Ground-state bootstrap of coupled anharmonic modes

On the whole of ℝ², with ħ = 1, H = ½(p_x² + p_y²) + V and
  V = −2x² + x⁴ − 2y² + y⁴ − x²y + 0.5x²y² − 0.25xy.
Bound the ground energy E₀ on both sides.

Bounds, including derived ones, are rounded outwards (lower ones down, upper ones up). Widths and growth factors come from the printed numbers, and keep two significant digits.

The partial derivatives of V are
  V_x = 4x³ + xy² − 2xy − 4x − 0.25y
  V_y = x²y + 4y³ − x² − 0.25x − 4y
Stationarity, ⟨[H, O]⟩ = 0, gives
  O = xp_x: ⟨p_x²⟩ = 4⟨x⁴⟩ + ⟨x²y²⟩ − 2⟨x²y⟩ − 4⟨x²⟩ − 0.25⟨xy⟩
  O = yp_y: ⟨p_y²⟩ = ⟨x²y²⟩ + 4⟨y⁴⟩ − ⟨x²y⟩ − 0.25⟨xy⟩ − 4⟨y²⟩
  O = p_x: 4⟨x³⟩ + ⟨xy²⟩ − 2⟨xy⟩ − 4⟨x⟩ − 0.25⟨y⟩ = 0
  O = p_y: ⟨x²y⟩ + 4⟨y³⟩ − ⟨x²⟩ − 0.25⟨x⟩ − 4⟨y⟩ = 0
So E₀ = ⟨ε⟩, with ε = 3x⁴ + 1.5x²y² + 3y⁴ − 2.5x²y − 4x² − 0.5xy − 4y².

Every state has ⟨O†O⟩ ≥ 0, and the ground state also has ⟨O†[H, O]⟩ ≥ 0, as O cannot lower its energy. For O = ∂_x + W, with a polynomial W, these are ⟨P⟩ ≥ 0 and ⟨N⟩ ≥ 0, where
  P = xV_x + W² − W_x, N = ½V_xx − 2WV_x + 0.5|∇W|², and likewise in the other variables.

From below:
  O = ∂_x − 0.3 + 0.6x − 0.3y + 0.1x² − 0.1xy + 0.3y²: P₁ = 4.01x⁴ − 0.02x³y + 1.07x²y² − 0.06xy³ + 0.09y⁴ + 0.12x³ − 2.18x²y + 0.42xy² − 0.18y³ − 3.7x² − 0.55xy − 0.09y² − 0.56x + 0.28y − 0.51
  O = ∂_y − 0.1 − 0.1x + 0.6y − 0.8x² + 0.8y²: P₂ = 0.64x⁴ − 0.28x²y² + 4.64y⁴ + 0.16x³ − 1.96x²y − 0.16xy² + 0.96y³ + 0.17x² − 0.37xy − 3.8y² + 0.02x − 1.72y − 0.59
  ε − 0.5P₁ − 0.5P₂ = 0.675x⁴ + 0.01x³y + 1.105x²y² + 0.03xy³ + 0.635y⁴ − 0.14x³ − 0.43x²y − 0.13xy² − 0.39y³ − 2.235x² − 0.04xy − 2.055y² + 0.27x + 0.72y + 0.55
This equals −1.5 + vᵀGv, where the positive pivots of G's Gaussian elimination show that it is a sum of squares:
  v = (y², xy, x², y, x, 1), G = [0.635, 0.015, 0.542, −0.195, −0.0684, −1.07; 0.015, 0.021, 0.005, 0.0034, −0.0109, −0.0307; 0.542, 0.005, 0.675, −0.2041, −0.07, −1.13; −0.195, 0.0034, −0.2041, 0.085, 0.0107, 0.36; −0.0684, −0.0109, −0.07, 0.0107, 0.025, 0.135; −1.07, −0.0307, −1.13, 0.36, 0.135, 2.05], pivots ≈ 0.64, 0.021, 0.21, 0.016, 0.0072, 0.017
Hence E₀ ≥ −1.5.

From above:
  O = ∂_x + 2.5x: N₃ = −20x⁴ − 5x²y² + 10x²y + 26x² + 1.25xy + 0.5y² − y + 1.125
  O = ∂_y + 2.4y: N₄ = −4.8x²y² − 19.2y⁴ + 4.8x²y + 0.5x² + 1.2xy + 25.2y² + 0.88
  −ε − 0.16N₃ − 0.16N₄ + 0.03V_x − 0.04V_y = 0.2x⁴ + 0.068x²y² + 0.072y⁴ + 0.12x³ + 0.092x²y + 0.03xy² − 0.16y³ − 0.2x² + 0.048xy − 0.112y² − 0.11x + 0.3125y − 0.3208
This equals −0.68 + vᵀGv:
  v = (y², x², y, x, 1), G = [0.072, 0.034, −0.08, 0.015, −0.14; 0.034, 0.2, 0.046, 0.06, −0.13; −0.08, 0.046, 0.168, 0.024, 0.15625; 0.015, 0.06, 0.024, 0.06, −0.055; −0.14, −0.13, 0.15625, −0.055, 0.3592], pivots ≈ 0.072, 0.18, 0.041, 0.035, 0.032
Hence E₀ ≤ 0.68.

Give weight 1 to x and y and weight 2 to each momentum. Both conditions, for all O up to a total weight, and stationarity, for products of two such O, form a semidefinite program in the moments. Its least and greatest ⟨H⟩ bound E₀, and its duals are checked exactly. The width between the bounds is relative to the zero-point energy, E₀ − min V ≈ 2.53.

constraints | free moments | lower | upper | width | seconds
⟨V⟩ with position moments only | 14 | −2.8494 | none | — | 0.009
weight 2, without ⟨O†[H, O]⟩ ≥ 0 | 11 | −1.44 | none | — | 0.02
weight 2 (8 operators) | 17 | −1.44 | 0.46 | 0.75 | 0.02
weight 3 (16 operators) | 35 | −0.413 | 0.16 | 0.23 | 0.06
weight 4 (30 operators) | 52 | −0.3218 | −0.17 | 0.060 | 0.3
weight 5 (50 operators) | 85 | −0.320123 | −0.3158 | 0.0017 | 2
weight 6 (80 operators) | 115 | −0.32009988 | −0.320074 | 1.0×10⁻⁵ | 9
weight 7 (120 operators) | 167 | −0.32009930 | −0.32009910 | 7.9×10⁻⁸ | 53

Trial states give E₀ ≤ −0.290 (Hartree product) and E₀ ≤ −0.32009928 (44 oscillator states a variable). The bootstrap's upper bound passes the first at weight 5.

With constraints left out at weight 5, each bound's distance from the opposite end of the best interval, [−0.32009930, −0.32009928], grows by the factor in brackets:

restriction | lower | upper
no product of two momenta | −0.3216 (×63) | −0.16 (×37)
no O above weight 2 mixes variables | −0.332 (×500) | −0.20 (×28)
⟨O†O⟩ only without momenta | −0.3284 (×350) | −0.255 (×15)
no O of weight 5 acts on x | −0.32107 (×41) | −0.21 (×26)
no O of weight 5 acts on y | −0.32108 (×41) | −0.260 (×14)

The same constraints bound other means. The further columns are uncertified.

mean of | certified at weight 5 | a loose optimum at weight 2, without ⟨O†[H, O]⟩ ≥ 0 | Hartree product state
x | [0.2742, 0.2820] | 0.062 | 0.27
y | [0.5299, 0.5325] | 0.16 | 0.58
x² | [0.6844, 0.6868] | 0.96 | 0.68
y² | [0.6631, 0.6645] | 0.91 | 0.67
xy | [0.2143, 0.2194] | 0.37 | 0.16
x⁴ | [0.9562, 0.9615] | 1.00 | 0.94
p_x² | [0.6710, 0.6792] | 0.32 | 0.65

The covariance of x and y is in [0.0641, 0.0742], so they are correlated. The variance of x is at least 0.604, so the dipole sum rule makes its polarizability at least 4 × 0.604² ≥ 1.459. The harmonic approximation min V + ½Σω, with min V ≈ −2.849 and ω ≈ 3.16, 3.27, gives 0.366, which is provably too high.